Weighted clusters for the transverse-field Ising ferromagnet on the hyperhoneycomb lattice, J = (−1, −1), h = 3

Spins 1/2 with Pauli matrices X, Y, Z sit on the infinite hyperhoneycomb lattice (the three-coordinated net (10,3)-b). Its 3D cell has four sites (A1 to A4), and A2(0,1,0) is A2 shifted by (0,1,0) cells. Each cell's six bonds form two symmetry classes:
class 1, J₁ = −1: A1–A4, A2–A3 (making dimers)
class 2, J₂ = −1: A1–A2, A1–A2(0,1,0), A3–A4(0,0,−1), A3–A4(1,0,−1) (making chains)
H = Σ J ZᵢZⱼ − h Σ Xᵢ counts each bond once, with h = 3. Bound the ground-state energy per site, e.

Bounds are rounded outwards (lower ones down, upper ones up), and a tiny safety margin can shift even round values. Gaps and percentages come from the printed numbers.

Let z₁, z₂ be the means of ⟨ZZ⟩ over each class and x that of ⟨X⟩ over the sites. Then e = −0.5 z₁ − z₂ − 3x. A site's X term anticommutes with its half of its bonds, of norm 1.5. Their squares add, so e ≥ −√(3² + 1.5²) ≥ −3.3542.

Any state bounds e from above. These repeat a unit along the given cell vectors, perhaps with commuting or disjoint gates on top, so that interval arithmetic can evaluate them on the infinite lattice.
optimized unit | repeated by | e ≤
four unentangled spins | (1,0,0) (0,1,0) (0,0,1) | −3 + 10⁻⁶
four spins with 6 commuting gates exp(−iθSᶻSᶻ), one a bond, in local axes | (1,0,0) (0,1,0) (0,0,1) | −3.1194
one 16-site cluster | (2,1,−1) (1,−1,0) (0,1,1) | −3.0841
one 12-site cluster joined by three 4-site gates | (1,2,−1) (1,0,0) (0,1,1) | −3.1245

For Anderson's cluster bound, spread one cell's total couplings, −2 for z₁, −4 for z₂ and −12 for x, over the matching terms in a cluster, to make an operator W. Averaged over its symmetry copies, ⟨W⟩ = 4e in the ground state, so e ≥ λ/4 for its lowest eigenvalue λ. The weights can be tuned, and other terms added with weights that cancel over equivalent places, since neither changes that average. These are six of 38 clusters tried with tuned weights, each the best trade-off of bound and simplicity in its size range, except V, picked as a weaker contrast:
I, a class-2 bond with three of its four neighbours: A1, A2, A3, A4, A1(0,−1,0)
II, a class-1 bond with its four neighbours: A1, A4, A2, A2(0,1,0), A3(0,0,1), A3(−1,0,1)
III, A1 with its three neighbours and four further sites: A1, A4, A2, A2(0,1,0), A3, A3(0,1,0), A1(0,1,0), A1(0,−1,0)
IV, a class-2 bond with its four neighbours and four further sites: A1, A2, A3, A4, A1(0,−1,0), A2(0,1,0), A3(0,1,0), A4(0,−1,0), A1(0,1,0), A2(0,−1,0)
V, a decagon: A1, A2, A3, A4(0,0,−1), A3(−1,0,0), A2(−1,0,0), A1(−1,0,0), A4(−1,0,0), A3(−1,0,1), A4
VI, A1 with its three neighbours and eight further sites: A1, A4, A2, A2(0,1,0), A3, A3(0,1,0), A3(0,0,1), A3(−1,0,1), A1(0,1,0), A1(0,−1,0), A4(0,1,0), A4(0,−1,0)

The table has certified lower bounds on e, with the number of free weights in brackets. The gap is from a row's best bound to the best trial state's energy, relative to that energy's magnitude, 3.1245.
cluster | sites | bonds by class | equal weights | tuned weights | added pair terms | added three-site terms | gap | seconds
I | 5 | 2+2 | −3.2652 | −3.1667 (6) | −3.1554 (16) | −3.1552 (41) | 0.98% | 0.1
II | 6 | 1+4 | −3.2569 | −3.1539 (1) | none free | none free | 0.94% | 0.1
III | 8 | 3+4 | −3.2305 | −3.1453 (6) | −3.1387 (22) | −3.1387 (92) | 0.45% | 1
IV | 10 | 4+5 | −3.2275 | −3.1415 (7) | −3.1363 (40) | not run | 0.38% | 1
V | 10 | 4+6 | −3.1938 | −3.1911 (3) | −3.1908 (8) | −3.1908 (22) | 2.1% | 0.3
VI | 12 | 5+6 | −3.2241 | −3.1393 (10) | −3.1323 (51) | not run | 0.25% | 8
On VI, tuned weights close 85% of the gap from −3.2241 and added pair terms 7.0%. The 8 sites of III beat the 10 of V by 0.0521.

Number the sites of III from 1 to 8. Each row's terms share its weight evenly.
for | terms | equal weight | mean in a ground state of that W | tuned weight
z₁ | 1–2 | −2/3 | 0.245 | −1
z₁ | 3–5, 4–6 | −4/3 | 0.242 | −1
z₂ | 1–3, 1–4 | −2 | 0.370 | −3.1
z₂ | 3–8, 4–7 | −2 | 0.343 | −0.9
x | 1 | −1.5 | 0.848 | −5.5
x | 2 | −1.5 | 0.968 | −0.3
x | 3, 4 | −3 | 0.857 | −5.5
x | 5, 6 | −3 | 0.969 | −0.4
x | 7, 8 | −3 | 0.937 | −0.3
Equal weights let x be 0.848 on site 1 but 0.969 on the equivalent site 5. Tuning gives these two terms the weights −5.5 and −0.20, and both means become 0.939 in a mixture of the tuned W's lowest states. With these rounded weights, interval Cholesky factorization proves W ≥ −12.5813, so e ≥ −3.1454. The table's −3.1453 comes from a separate certificate, with the weights tuned to seven decimals.

That optimum still tells apart operators that the lattice makes equivalent. Added terms equalize the set below, the best of up to four tried, using two of the 16 further free weights.
added terms | mean beforehand | weight
Z₁Z₅, Z₁Z₆ | 0.098 | −0.4
Z₂Z₃, Z₂Z₄ | 0.148 | 0.2
Z₆Z₇, Z₅Z₈ | 0.266 | 0.2
The nine earlier weights are now −1.1, −0.9, −3.1, −0.9, −6.2, −0.3, −5.1, −0.3, −0.1. With this rounding, W ≥ −12.5623, so e ≥ −3.1406, a gain of 0.0048. The table's −3.1387 comes from a separate certificate, with all 22 free weights tuned to seven decimals.

The best lower bound is the table's entry for VI with added pair terms, whose certificate isn't printed. So −3.1323 ≤ e ≤ −3.1245, which is 0.1245 to 0.1323 below the unentangled state's −3. Quantum Monte Carlo on 1024 sites at temperature 1/10 gives an uncertified −3.1285 ± 0.0005.
uncertified mean | optimum of cluster VI | best trial state | difference × coefficient in e
z₁ | 0.1915 | 0.1696 | 0.0110
z₂ | 0.1912 | 0.1634 | 0.0278
x | 0.9484 | 0.9588 | −0.0312
The last column adds up to 0.0076, which differs from cluster VI's gap of 0.0078 owing to rounding.

Retuning cluster IV, without added terms, at other values of h gives these bounds, beside its uncertified means:
h | e ≥ | z₁ | z₂ | x
0 | −1.5001 | 1.00 | 1.00 | 0.00
1 | −1.6702 | 0.88 | 0.88 | 0.35
2 | −2.2474 | 0.43 | 0.42 | 0.81
4 | −4.1010 | 0.15 | 0.14 | 0.97
5 | −5.0789 | 0.11 | 0.11 | 0.98
7 | −7.0552 | 0.08 | 0.07 | 0.99
Used as a trial state at another h, the original ground state has energy e + (−x)(h − 3), which can't be below that row's bound. Since e ≤ −3.1245, h = 4 gives x ≤ (−4.1010 + 3.1245)/(−1) ≤ 0.977 and h = 2 gives x ≥ (−2.2474 + 3.1245)/1 ≥ 0.877.